Carrying a lower bound's operators from one geometry to the next: 6 electrons in 5 orbitals of triplet silanethione

Triplet silanethione (H₂SSi, SMILES S=[SiH2]). Its heavy atoms lie in the xy plane. Bond lengths in Å: S–Si 2.14. We keep 6 electrons in 5 localized ROHF/cc-pVDZ orbitals of the triplet, and freeze the other 26. Filled in the mean field: 1 = σ(S–Si), 2 = p(S). Half filled: 3 = pz(S), 4 = sp(Si). Empty: 5 = σ*(S–Si).

Let a_p and b_p remove an up and a down electron from orbital p, and E_pq = a_p†a_q + b_p†b_q. Then H = Σ h_pq E_pq + ½ Σ (pq|rs) (E_pq E_rs − δ_qr E_ps) is defined by these rounded integrals, with h_pq = h_qp and (pq|rs) = (qp|rs) = (rs|pq). Any others are set to zero. That can drop small repulsion integrals. With that and the rounding, this H is only a model of the active space. Energies are in millihartree.
h11 = −2665, h22 = −2215, h33 = −2216, h44 = −1547, h55 = −1688, h12 = 10, h14 = 76, h15 = −183, h24 = 77, h25 = 29, h45 = 150
(11|11) = 559, (11|22) = 403, (11|33) = 402, (11|44) = 288, (11|55) = 397, (22|22) = 441, (22|33) = 403, (22|44) = 227, (22|55) = 311, (33|33) = 463, (33|44) = 216, (33|55) = 310, (44|44) = 403, (44|55) = 305, (55|55) = 355
(12|12) = 40, (13|13) = 36, (14|14) = 14, (15|15) = 73, (23|23) = 24, (24|24) = 21, (25|25) = 14, (34|34) = 3, (35|35) = 13, (45|45) = 26
(11|12) = −5, (11|14) = −24, (11|15) = 36, (11|24) = −12, (11|25) = −5, (11|45) = −40, (22|12) = −4, (22|14) = −27, (22|15) = 66, (22|24) = −45, (22|25) = −10, (22|45) = −31, (33|12) = −3, (33|14) = −29, (33|15) = 74, (33|24) = −40, (33|25) = −9, (33|45) = −33, (44|12) = 11, (44|14) = 27, (44|15) = −40, (44|24) = 36, (44|45) = 6, (55|12) = −5, (55|14) = −5, (55|15) = −3, (55|24) = 4, (55|45) = −10
(12|14) = 4, (12|24) = −3, (12|25) = 12, (12|45) = −11, (13|34) = −5, (13|35) = 16, (14|15) = −22, (14|24) = 12, (14|25) = −4, (14|45) = −2, (15|24) = −27, (15|25) = −5, (15|45) = −9, (23|34) = −5, (24|45) = 7, (25|45) = 4, (34|35) = −3

E₀ is the lowest energy of this finite-basis H for 6 electrons with total spin 1. ⟨H⟩ is linear in the moments γ_pq = ⟨E_pq⟩ and Γ(pq|rs) = ⟨E_pq E_rs⟩ − δ_qr γ_ps, the spin-free one- and two-electron reduced density matrices (RDMs). As H is real, we can take the state to be real, with γ_pq = γ_qp and Γ(pq|rs) = Γ(rs|pq) = Γ(qp|sr). Minimizing ⟨H⟩ over all values of the moments that meet a chosen set of necessary conditions is a semidefinite program, and gives a lower bound (the variational 2-RDM method, or bootstrap).

Our operators are the excitations E_pq, the triplet excitations M_pq = √6 b_p†a_q, the singlet pairs S_pq = b_q a_p + b_p a_q, the triplet pairs T_pq = √6 a_q a_p, the hole pairs S† and T†, and c_p = √2 a_p and c†. The square roots only clear fractions. Averaging a state over all directions of its spin leaves γ and Γ unchanged, so we always do so, for trial states too. Then γ and Γ determine the averages of our operators' products. Normal ordering gives
⟨E_pq†E_rs⟩ = δ_pr γ_qs + Γ(qp|rs)
⟨M_pq†M_rs⟩ = 3δ_pr γ_qs − Γ(qp|rs) − 2Γ(qs|rp)
⟨T_pq†T_rs⟩ = Γ(pr|qs) − Γ(ps|qr)
For holes, add 2δ_pq w_rs + 2δ_rs w_pq − δ_ps w_rq − δ_rq w_ps to each Γ(pq|rs), where w = δ − γ.

The N-representability conditions that we impose are:
- Sum rules, two for the number of electrons and one for the total spin: Σ γ_pp = 6, Σ_r Γ(pq|rr) = 5γ_pq and Σ Γ(pq|qp) = −10.
- Box bounds: 0 ≤ γ_pp ≤ 2, 0 ≤ Γ(pp|qq) ≤ 4, and any other γ is within ±1 and Γ within ±2.
- ⟨A†A⟩ ≥ 0 for each single operator A above.
- The square O†O has ⟨O†O⟩ ≥ 0 for every real combination O of the operators in a chosen basis, so that their moment matrix ⟨A†B⟩ is positive semidefinite. It has a block for each type of operator, and the constant 1 counts as type E. Complete blocks give the P (S, T), Q (S†, T†) and G (E, M) conditions.

This H is small enough to diagonalize, so we do that first. To make a trial state, we take the main kets of the exact lowest state, and optimize and round their amplitudes. This trial state, which we don't normalize, gives an upper bound. In its kets, pq creates the singlet pair a_p†b_q† + a_q†b_p†, pp creates a_p†b_p†, and a lone p creates a_p†.
ψ = 100|11 22 3 4⟩ − 6|22 55 3 4⟩ + 3|15 44 2 3⟩ + 3|22 35 1 4⟩ − 2|11 24 3 5⟩ + 2|11 44 2 3⟩ − 2|22 44 3 5⟩ − |11 55 3 4⟩ + |15 22 3 4⟩
Its energy is U ≈ −8239.913, and its correlation energy, counted from its first ket, is 6.9. The orbitals hold 1.99, 2.00, 1.00, 1.00 and 0.01 electrons. By the gap we mean U minus the lower bound, and by a gain or loss a rise or fall of the lower bound. We also solve with complete blocks beforehand, and use that bound and E₀ to judge our progress and decide when to stop.

We start from 25 operators, and add 20 by a quick search that, after each solve, takes the candidate with the highest estimated gain per operator. That gives this basis:
Complete blocks: S, T
Block E: E12, E44, E45
Block S†: all but S35†
Block T†: T12†, T14†, T45†
The bound is then −8332.8.

At each step we look for single operators or small groups that would rule out the current minimizer, and shortlist them, mainly by cheap estimates that use ψ. We try each candidate by solving again, and keep the one that raises the bound most per operator. Those that we show or work through are picked afterwards: the winner, and a sample that favours large gains and violations. Choices are made before rounding, and ties or very near ties are broken arbitrarily. Gains, losses and computed bounds follow from the rounded gaps, so a very small gain or loss shows as zero. Moments, matrix entries, weights and other diagnostics are each rounded from unrounded values, so they can disagree in the last digits, or show as zero when small. Numbers are computed in floating point unless they are called proved. Proved bounds are rounded outwards, and the windows between them come from the printed numbers, as do percentages. By the minimizer we mean the optimal moments, taken near their analytic centre if they aren't unique.

In tables, O combines the new operators, and perhaps some already in the basis, so that its square has a negative average at the minimizer.

Steps 1 to 11, showing only what we keep:
step | gap | add | O | ⟨O†O⟩ | in ψ | gain
1 | 92.9 | E15, E33 | E15 − 0.7 E44 + 0.6 E33 | −1.3 | 0.02 | 21.5
2 | 71.4 | E22 | E15 − 0.8 E44 + 0.6 E22 | −1.1 | 0.16 | 32.4
3 | 39.0 | E24 | E15 − E24 | −1.0 | 0.02 | 18.5
4 | 20.46 | E51 | E24 − 0.2 E51 | −0.042 | 0.060 | 6.24
5 | 14.22 | E42 | E12 + 0.6 E42 | −0.69 | 0.37 | 3.28
6 | 10.94 | S35† | S13† + 0.2 S35† | −0.055 | 0.029 | 2.91
7 | 8.03 | E25 | E25 − 0.7 E33 + 0.6 E44 | −0.37 | 0.008 | 1.60
8 | 6.43 | E54 | E24 + 0.1 E54 − 0.05 E51 − 0.02 E22 | −0.0059 | 0.0049 | 0.67
9 | 5.76 | E41 | E25 + 0.1 E41 − 0.04 E33 | −0.0037 | 0.0055 | 0.60
10 | 5.16 | E14 | E14 − 0.7 E33 + 0.3 E22 | −0.047 | 0.016 | 0.29
11 | 4.87 | E31, E35 | E35 + 0.1 E31 | −0.011 | 0.0067 | 0.42

With 13 operators added, the gap is 4.45. We stop here, and accept this gap against the 2.814 that complete blocks would leave. We try removing each operator in turn, and drop 15 that add little. We keep these, with a gap of 4.48:
Complete blocks: S†
Block E: all but the constant, E11, E12, E13, E21, E23, E32, E34, E43, E52, E53 and E55
Block S: all but S23

The dual solution is a certificate: it writes ⟨H⟩ as the bound plus nonnegative terms, such as weighted squares. A term's slack is its value in ψ, so the slacks add up to the gap and show where the bound, or ψ, falls short. In a tight certificate, an operator's square can therefore have a large weight only if the operator nearly annihilates ψ. A certificate's split into squares isn't unique, so squares that we quote in different places can come from different splits.

The sum-of-squares certificate for the conditions that we chose, rounded to rational numbers and verified in exact arithmetic, proves E₀ ≥ −8244.40. These are some of its main squares:
weight | operator | slack
202 | E15 − 0.31 E44 + 0.14 E33 − 0.11 E45 + … | 0.42
107 | S13† + 0.08 S35† − 0.04 S34† | 0.65
88 | S11† + 0.11 S22† + 0.1 S33† + 0.08 S55† + … | 0.23
39 | S55 − 0.5 S15 + 0.1 S44 + 0.07 S11 + … | 0.28
Since E15 puts an electron into the nearly full σ(S–Si), it nearly annihilates ψ, and its square averages to only 0.011 there.
Since S13† puts an electron into the nearly full σ(S–Si), it nearly annihilates ψ, and its square averages to only 0.0064 there.
To see why S11† and S55† go together, note that S11†|22 55 3 4⟩ = S55†|11 22 3 4⟩. These kets have amplitudes −6 and 100 in ψ, so they cancel in S11† + 0.06 S55†. Its square averages to 0.0016 in ψ, against 0.016 for S11† alone.

With the trial state, we have proved −8244.40 ≤ E₀ ≤ −8239.91, a window of 4.49, or 65% of ψ's correlation energy. Our earlier diagonalization gave E₀ ≈ −8240.27, so the lower bound is off by 4.13 and the upper by 0.36.

The next geometry: 6 electrons in 5 orbitals of triplet silanethione with its S–Si bond stretched to 3.40 Å. We number each geometry's orbitals to match the last as well as we can, by their names, integrals and mean-field density, and carry each operator over by those numbers. H now has these integrals:
h11 = −1870, h22 = −2001, h33 = −2016, h44 = −1355, h55 = −1438, h12 = −2, h14 = 169, h15 = −227, h24 = 33, h25 = 24, h45 = 198
(11|11) = 349, (11|22) = 324, (11|33) = 326, (11|44) = 245, (11|55) = 284, (22|22) = 461, (22|33) = 415, (22|44) = 177, (22|55) = 230, (33|33) = 473, (33|44) = 177, (33|55) = 231, (44|44) = 377, (44|55) = 293, (55|55) = 317
(12|12) = 17, (13|13) = 17, (14|14) = 46, (15|15) = 75, (23|23) = 26, (24|24) = 5, (25|25) = 8, (34|34) = 3, (35|35) = 7, (45|45) = 38
(11|14) = −29, (11|15) = 27, (11|24) = −4, (11|25) = −3, (11|45) = −44, (22|14) = −68, (22|15) = 88, (22|24) = −17, (22|25) = −10, (22|45) = −55, (33|14) = −70, (33|15) = 90, (33|24) = −14, (33|25) = −9, (33|45) = −56, (44|12) = 3, (44|14) = 59, (44|15) = −42, (44|24) = 9, (44|25) = 4, (44|45) = 27, (55|12) = −3, (55|14) = 13, (55|15) = −32, (55|24) = 4, (55|25) = 2, (55|45) = 3
(12|24) = −7, (12|25) = 10, (13|34) = −7, (13|35) = 11, (14|15) = −47, (14|24) = 7, (14|25) = 3, (14|45) = 18, (15|24) = −8, (15|25) = −5, (15|45) = −21, (24|25) = −4, (24|45) = 5, (25|45) = 3, (34|35) = −5

As before, we first diagonalize H, solve with complete blocks, and make a trial state:
ψ = 50|11 22 3 4⟩ − 12|22 55 3 4⟩ + 9|22 35 1 4⟩ − 8|22 44 3 5⟩ + 4|11 22 3 5⟩ + 4|22 55 1 3⟩ + 2|22 44 1 3⟩
Its energy is U ≈ −6666.821, and its correlation energy, counted from its first ket, is 32. The orbitals hold 1.79, 2.00, 1.00, 1.01 and 0.19 electrons, each rounded separately.

With the same 43 operators, the bound is −6907.6 and the gap is 240.8. This is what removing some of them would lose, for the last H and for this one:
operator | loss before | loss now
E25 | 119.9 | 64
E31 | 0.48 | 0.7
E35 | 0.48 | 0.7
E51 | 3.86 | 20.6
S44 | 1.91 | 1.7
S13† | 5.49 | 24.8

If a square averages to −v at the minimizer, forcing it up to zero should raise the bound by about kv²/2, where k is its stiffness. A new operator often gains more than that, since it allows other squares too. One extra solve gives the stiffness of every square: 1/k = gᵀ(∇²Φ)⁻¹g, where g is the gradient of that average with respect to the independent moments, and Φ = −μ Σ log det is the interior-point solver's barrier, summed over the blocks and scalar inequalities, at the central path's point with μ = gap/200.

Step 1. The gap is 240.8. We try 22 candidates, and show 8.
(a) The minimizer has Γ(14|55) = −2 (0.03 in ψ; coefficient 26 in ⟨H⟩, counting every term with this moment), Γ(15|54) = 1.16 (−0.05 in ψ; coefficient −42 in ⟨H⟩), Γ(11|55) = 1.51, Γ(15|51) = −0.10, Γ(44|55) = 0.31 and Γ(45|54) = 0.31. For O = T45 + 0.8 T15,
⟨O†O⟩ = [Γ(44|55) − Γ(45|54)] + 0.64[Γ(11|55) − Γ(15|51)] + 1.6[Γ(14|55) − Γ(15|54)] = 0.00 + 1.03 − 5.06 = −4.03, against 0.51 in ψ.
Adding T15 and T45 would give the enlarged matrix the lowest eigenvalue −2.5, whose eigenvector's square has stiffness 32, which suggests a gain of 100. They gain 72.5.
(b) The minimizer has Γ(15|55) = 0.60 (0.04 in ψ; coefficient −64 in ⟨H⟩), Γ(55|55) = 0.63 (0.11 in ψ) and γ55 = 1.18. For O = M15 + 0.8 M55,
⟨O†O⟩ = [3γ55 − 2Γ(11|55) − Γ(15|51)] + 0.64[3γ55 − 3Γ(55|55)] − 4.8Γ(15|55) = 0.62 + 1.06 − 2.88 = −1.20, against 0.42 in ψ.
Adding M15 and M55 would give eigenvalue −0.74 and stiffness 21, so we expect 5.7. They gain 3.3.
(c) The minimizer has Γ(33|55) = 1.93 (0.19 in ψ), γ33 = 1.54, γ44 = 0.82, Γ(14|33) = 0.64, Γ(14|41) = −0.30 and Γ(33|33) = 1.10. For O = E14 + 0.9 E55 − 0.6 E33,
⟨O†O⟩ = [γ44 + Γ(14|41)] + 0.81[γ55 + Γ(55|55)] + 0.36[γ33 + Γ(33|33)] + 1.8Γ(14|55) − 1.2Γ(14|33) − 1.08Γ(33|55) = 0.52 + 1.47 + 0.95 − 3.60 − 0.77 − 2.08 = −3.51, against 0.49 in ψ.
Adding E55 would give eigenvalue −2.9 and stiffness 49, so we expect 206. It gains 217.8.
Gains from other candidates: E11 → 13.3; E21 → 10.8; M15 and M45 → 15.7; M15, M45 and M55 → 30.6; T15† and T45† → 55.1.
We keep E55, which counts the electrons in σ*(S–Si). The new certificate has E55 in the square of E44 − 0.71 E15 + 0.53 E55 + 0.47 E14 + …, with weight 87.

Step 2. The gap is 23.02. We try 23 candidates, and show 6.
Slack in each block or other part of the certificate, leaving out any that rounds to zero: single operators 2.9, E 12.7, S 2.2, S† 5.2.
add | lowest eigenvector of the enlarged matrix | eigenvalue −v | eigenvector's square in ψ | k | kv²/2 | gain
1 | 0.5 E33 − 0.4 E24 − 0.3 E25 − 0.7 + … | −0.23 | 0.088 | 250 | 6.6 | 9.73
E11 | 0.6 E11 − 0.5 E33 + 0.4 E24 + 0.4 E42 + … | −1.2 | 0.19 | 8.5 | 6.1 | 9.73
E32 | 0.8 E35 + 0.5 E32 + 0.3 E31 | −0.20 | 0.30 | 26 | 0.52 | 0.92
M12, M14 | 0.7 M12 − 0.7 M14 | −0.26 | 0.51 | 11 | 0.37 | 0.38
M12, M14, M15 | 0.7 M12 − 0.6 M14 − 0.5 M15 | −0.64 | 0.43 | 12 | 2.5 | 2.22
T12†, T14†, T15† | 0.7 T12† + 0.6 T14† + 0.4 T15† | −1.4 | 0.17 | 3.3 | 3.2 | 6.23
We keep the constant.

With 2 operators added, the gap is 13.29. We stop here, and accept this gap against the 8.74 that complete blocks would leave. We try removing each operator in turn, and drop S12, S13, S14, S22, S33, S34, S35 and S23†, which add little. The gap is then 13.78.

The sum-of-squares certificate for the conditions that we chose, rounded to rational numbers and verified in exact arithmetic, proves E₀ ≥ −6680.60. These are some of its main squares:
weight | operator | slack
70 | E44 − 0.69 E15 + 0.61 E14 + 0.48 E55 + … | 3.6
30 | E33 + 0.87 E22 + 0.69 E15 − 2.62 + … | 0.9
24 | S45 + 0.53 S55 + 0.45 S44 + 0.1 S25 + … | 0.4
23 | S11† − 0.37 S45† + 0.26 S55† − 0.22 S14† + … | 0.3
Note that S11†|22 55 3 4⟩ = S55†|11 22 3 4⟩. These kets have amplitudes −12 and 50 in ψ, so they cancel in S11† + 0.24 S55†. Its square averages to 0.088 in ψ, against 0.29 for S11† alone.

With the trial state, we have proved −6680.60 ≤ E₀ ≤ −6666.82, a window of 13.78, or 43% of ψ's correlation energy. Our earlier diagonalization gave E₀ ≈ −6667.80, so the lower bound is off by 12.80 and the upper by 0.98.

The next geometry: 6 electrons in 5 orbitals of triplet silanethione with its S–Si bond stretched to 4.00 Å. The orbitals are now 1 = sp(Si), 2 = p(S), 3 = pz(S), 4 = p′(S), 5 = p(Si). H now has these integrals:
h11 = −1406, h22 = −1972, h33 = −1982, h44 = −1989, h55 = −1161, h12 = −7, h14 = −56, h15 = 75, h24 = −7, h25 = −33, h45 = −24
(11|11) = 441, (11|22) = 145, (11|33) = 143, (11|44) = 151, (11|55) = 353, (22|22) = 470, (22|33) = 423, (22|44) = 422, (22|55) = 139, (33|33) = 483, (33|44) = 428, (33|55) = 135, (44|44) = 480, (44|55) = 140, (55|55) = 374
(14|14) = 4, (15|15) = 61, (23|23) = 26, (24|24) = 26, (25|25) = 2, (34|34) = 27
(11|14) = −22, (11|15) = −2, (11|24) = 4, (11|25) = −10, (11|45) = −7, (22|12) = −2, (22|14) = 19, (22|15) = −19, (22|25) = 19, (22|45) = 12, (33|14) = 19, (33|15) = −17, (33|25) = 17, (33|45) = 12, (44|14) = 22, (44|15) = −18, (44|25) = 16, (44|45) = 14, (55|12) = 2, (55|14) = −15, (55|15) = −2, (55|24) = 4, (55|25) = −11, (55|45) = −7
(12|15) = −3, (12|24) = 2, (13|34) = 2, (14|15) = −4, (14|25) = 2, (15|45) = −4, (23|35) = 2

As before, we first diagonalize H, solve with complete blocks, and make a trial state:
ψ = 100|11 22 3 4⟩ − 18|11 44 2 3⟩ − 17|22 55 3 4⟩ + 3|44 55 2 3⟩ − 2|22 44 3 5⟩ + 2|22 55 1 3⟩ − 2|25 44 1 3⟩
Its energy is U ≈ −6623.521, and its correlation energy, counted from its first ket, is 10.5. The orbitals hold 1.94, 1.97, 1.00, 1.03 and 0.06 electrons.

With the same 37 operators, the bound is −6633.47 and the gap is 9.95. This is what removing some of them would lose, for the last H and for this one:
operator | loss before | loss now
E41 | 30.9 | 0.30
E44 | 143.7 | 361
E54 | 7.33 | 0.20
S11 | 0.67 | 0.97
S24 | 0.25 | 0.01
S45 | 2.10 | 0.07
S24† | 42.8 | 8.13
S35† | 23.5 | 0.00
S45† | 25.6 | 0.83

Step 1. The gap is 9.95. We try 22 candidates.
Slack by part: box bounds 8.0, single operators 0.3, E 0.7, S 0.2, S† 0.8.
Terms with most slack, taking at most one from each block: 4.0(2 + Γ(23|35)) has 8.0.
The off-diagonal moments that lower the minimizer's energy most, relative to ψ, are Γ(23|35) = −2 (0.00 in ψ; coefficient 4 in ⟨H⟩), γ14 = 0.06 (0.00 in ψ; coefficient −112 in ⟨H⟩) and Γ(22|25) = −0.09 (0.00 in ψ; coefficient 38 in ⟨H⟩).
As a check, we then solve for each operator not yet in block E, with these gains: E11 → 0.00; E12 → 0.25; E13 → 0.00; E21 → 0.18; E23 → 0.00; E32 → 7.73; E34 → 0.00; E43 → 0.00; E52 → 0.03; E53 → 0.00.
And for each not yet in block S: S12 → 0.02; S13 → 0.00; S14 → 0.06; S22 → 0.03; S23 → 0.00; S33 → 0.00; S34 → 0.00; S35 → 0.00.
And for each not yet in block S†: S23† → 7.88.
The best of these is also the best of our candidates. We keep S23†, which puts a singlet pair into p(S) and pz(S). The new certificate has S23† in the square of S23† + 0.06 S35†, with weight 36, and its cross terms with S23† supply all of the coefficient 4 of Γ(23|35) in ⟨H⟩.

Step 2. The gap is 2.070. We try 22 candidates, and show 10.
Slack by part: single operators 0.08, E 0.80, S 0.17, S† 1.02.
Terms with most slack: the square of S12† + 0.97 S14† − 0.73 S11† − 0.69 S44† + … with weight 3.3 has 0.39; the square of E35 with weight 9.4 has 0.27.
(a) The minimizer has Γ(11|12) = 0.050 (0.00 in ψ; coefficient 0 in ⟨H⟩), γ11 = 1.932, Γ(11|11) = 1.932, Γ(11|22) = 3.77 and Γ(12|21) = −1.88. For O = M11 + 0.7 M21,
⟨O†O⟩ = [3γ11 − 3Γ(11|11)] + 0.49[3γ11 − 2Γ(11|22) − Γ(12|21)] − 4.2Γ(11|12) = 0.000 + 0.067 − 0.210 = −0.143, against 0.049 in ψ.
Adding M11 and M21 would give eigenvalue −0.10 and stiffness 21, so we expect 0.11. They gain 0.301.
(b) The minimizer has γ12 = 0.05 (0.00 in ψ; coefficient −14 in ⟨H⟩). For A = T15†, B = T25† and C = T24†,
⟨A†A⟩ = 6 − 3γ11 − 3γ55 + Γ(11|55) − Γ(15|51) = 0
⟨A†B⟩ = −3γ12 + Γ(12|55) − Γ(15|52) = −0.12, ⟨B†B⟩ = 6 − 3γ22 − 3γ55 + Γ(22|55) − Γ(25|52) = 0.08
⟨A†C⟩ = Γ(12|54) − Γ(14|52) = −0.06, ⟨B†C⟩ = −3γ45 + Γ(22|45) − Γ(24|52) = −0.01, ⟨C†C⟩ = 6 − 3γ22 − 3γ44 + Γ(22|44) − Γ(24|42) = 0.02
So O = A + 0.7B + 0.5C has ⟨O†O⟩ = −0.19, against 0.047 in ψ.
Adding T15†, T24† and T25† would give eigenvalue −0.11 and stiffness 21, so we expect 0.13. They gain 0.361.
(c) The minimizer has Γ(12|54) = −0.030 (0.000 in ψ; coefficient 0 in ⟨H⟩), Γ(45|54) = −0.060 (−0.030 in ψ; coefficient 0 in ⟨H⟩), γ22 = 1.926 (1.97 in ψ), γ55 = 0.068 and Γ(12|21) = −1.882. For O = E45 + 0.6 E12,
⟨O†O⟩ = [γ55 + Γ(45|54)] + 0.36[γ22 + Γ(12|21)] + 1.2Γ(12|54) = 0.0080 + 0.0158 − 0.0360 = −0.0122, against 0.048 in ψ.
Adding E12 would give eigenvalue −0.019 and stiffness 92, so we expect 0.017. It gains 0.261.
Gains from other candidates: E21 → 0.187; M11, M21 and M41 → 0.306; M15 and M51 → 0.062; S14 → 0.070; S22 → 0.041; T15† and T25† → 0.336; T15†, T25† and T45† → 0.352.
We keep E12, which moves an electron from p(S) to sp(Si). The new certificate has E12 in the square of E33 + 0.94 E44 − 0.1 E15 + 0.08 E12 − 3.8 + …, with weight 94, and its cross terms with E12 supply −1.5 of the coefficient −6 of Γ(12|51) in ⟨H⟩.

Step 3. The gap is 1.809. We try 22 candidates, and show 11.
(a) The minimizer has Γ(14|25) = −0.22 (−0.04 in ψ; coefficient 4 in ⟨H⟩) and Γ(15|15) = −0.352 (−0.330 in ψ; coefficient 61 in ⟨H⟩). For A = M15, B = M51 and C = M42,
⟨A†A⟩ = 3γ55 − 2Γ(11|55) − Γ(15|51) = 0.187
⟨A†B⟩ = −3Γ(15|15) = 1.06, ⟨B†B⟩ = 3γ11 − 2Γ(11|55) − Γ(15|51) = 5.80
⟨A†C⟩ = −2Γ(14|25) − Γ(15|24) = 0.41, ⟨B†C⟩ = −2Γ(12|45) − Γ(15|42) = 0.02, ⟨C†C⟩ = 3γ22 − 2Γ(22|44) − Γ(24|42) = 2.80
So O = A − 0.2B − 0.1C has ⟨O†O⟩ = −0.058, against 0.027 in ψ.
Adding M15, M42 and M51 would give eigenvalue −0.062 and stiffness 220, so we expect 0.42. They gain 0.530.
(b) The minimizer has Γ(35|53) = −0.06 (−0.03 in ψ; coefficient 0 in ⟨H⟩) and γ25 = −0.08 (0.00 in ψ; coefficient −66 in ⟨H⟩). For A = E35, B = E34 and C = E32,
⟨A†A⟩ = γ55 + Γ(35|53) = 0
⟨A†B⟩ = γ45 + Γ(34|53) = −0.019, ⟨B†B⟩ = γ44 + Γ(34|43) = 0.07
⟨A†C⟩ = γ25 + Γ(23|35) = −0.13, ⟨B†C⟩ = γ24 + Γ(23|34) = −0.17, ⟨C†C⟩ = γ22 + Γ(23|32) = 0.94
So O = A + 0.5B + 0.2C has ⟨O†O⟩ = −0.050, against 0.037 in ψ.
Adding E32 and E34 would give eigenvalue −0.041 and stiffness 40, so we expect 0.034. They gain 0.119, and separately they gain 0.088 and 0.008.
(c) The minimizer has Γ(35|53) = −0.064 (−0.03 in ψ; coefficient 0 in ⟨H⟩), γ25 = −0.08 (0.00 in ψ; coefficient −66 in ⟨H⟩), Γ(23|35) = −0.06 (0.00 in ψ; coefficient 4 in ⟨H⟩), γ22 = 1.93, γ55 = 0.064 and Γ(23|32) = −1.00. For O = E35 + 0.1 E32,
⟨O†O⟩ = [γ55 + Γ(35|53)] + 0.01[γ22 + Γ(23|32)] + 0.2[γ25 + Γ(23|35)] = 0.0000 + 0.0093 − 0.0280 = −0.0187, against 0.038 in ψ.
Adding E32 would give eigenvalue −0.018 and stiffness 330, so we expect 0.053. It gains 0.088.
Gains from other candidates: E21 → 0.089; E43 → 0.003; M15 and M51 → 0.079; S12 → 0.010; S14 → 0.057; S22 → 0.018; S33 → 0.001; T15† and T45† → 0.053.
We keep M15, M42 and M51. Note that M15|22 55 3 4⟩ = −M51|11 22 3 4⟩. These kets have amplitudes −17 and 100 in ψ, so they cancel in M15 − 0.17 M51. Its square averages to 0.0034 in ψ, against 0.17 for M15 alone. The new certificate has M51 in the square of M15 − 0.18 M51 − 0.04 M42, with weight 23, and its cross terms with M51 supply 25 of the coefficient 61 of Γ(15|15) in ⟨H⟩.

Step 4. The gap is 1.279. We try 31 candidates.
Slack by part: E 0.53, M 0.10, S 0.02, S† 0.63.
Terms with most slack: the square of S11† − 0.73 S14† − 0.6 S15† + 0.51 S22† + … with weight 7.1 has 0.20; the square of E35 + … with weight 6.1 has 0.18; the square of M15 − 0.18 M51 − 0.04 M42 with weight 23 has 0.10.
As a check, we then solve for each operator not yet in block E, with these gains: E11 → 0.000; E13 → 0.000; E21 → 0.195; E23 → 0.000; E32 → 0.127; E34 → 0.012; E43 → 0.001; E52 → 0.100; E53 → 0.000.
And for each not yet in block M: M11 → 0.009; M12 → 0.008; M13 → 0.000; M14 → 0.001; M21 → 0.008; M22 → 0.014; M23 → 0.000; M24 → 0.002; M25 → 0.047; M31 → 0.000; M32 → 0.000; M33 → 0.000; M34 → 0.000; M35 → 0.000; M41 → 0.027; M43 → 0.000; M44 → 0.008; M45 → 0.003; M52 → 0.012; M53 → 0.000; M54 → 0.049; M55 → 0.000.
And for each not yet in block S: S12 → 0.056; S13 → 0.000; S14 → 0.038; S22 → 0.005; S23 → 0.000; S33 → 0.002; S34 → 0.000; S35 → 0.000.
The best of these is also the best of our candidates. We keep E21, which moves an electron from sp(Si) to p(S).

With 6 operators added, the gap is 1.084. We stop here, and accept this gap against the 0.556 that complete blocks would leave. We try removing each operator in turn, and drop 9 that add little. We keep these, with a gap of 1.106:
Complete blocks: S†
Block E: all but E11, E13, E23, E31, E32, E34, E35, E43, E52 and E53
Block M: M15, M42, M51

The sum-of-squares certificate for the conditions that we chose, rounded to rational numbers and verified in exact arithmetic, proves E₀ ≥ −6624.628. These are some of its main squares:
weight | operator | slack
258 | E33 + 0.97 E44 + 0.96 E22 − 3.89 + … | 0.12
71 | E15 + 0.18 E51 − 0.04 E45 + 0.08 + … | 0.03
24 | M15 − 0.17 M51 − 0.04 M42 | 0.11
8.3 | E44 + 0.53 E22 + 0.33 E45 − 1.99 + … | 0.08
The sum E22 + E44 counts the electrons in p(S) and p′(S) together, and that number fluctuates much less than its parts: its variance is 0.00075 in ψ, against 0.032 for E44 alone.

With the trial state, we have proved −6624.628 ≤ E₀ ≤ −6623.520, a window of 1.108, or 11% of ψ's correlation energy. Our earlier diagonalization gave E₀ ≈ −6623.634, so the lower bound is off by 0.994 and the upper by 0.114.

Here is a summary, with the gap that each H has if we give it the final basis, or complete blocks:
S–Si in Å | gap at first | added | dropped | kept | gap then | with the final basis | with complete blocks
2.14 | 92.9 | 13 | 15 | 43 | 4.48 | 7.69 | 2.814
3.4 | 240.8 | 2 | 8 | 37 | 13.78 | 18.05 | 8.74
4 | 9.95 | 6 | 9 | 34 | 1.106 | 1.106 | 0.556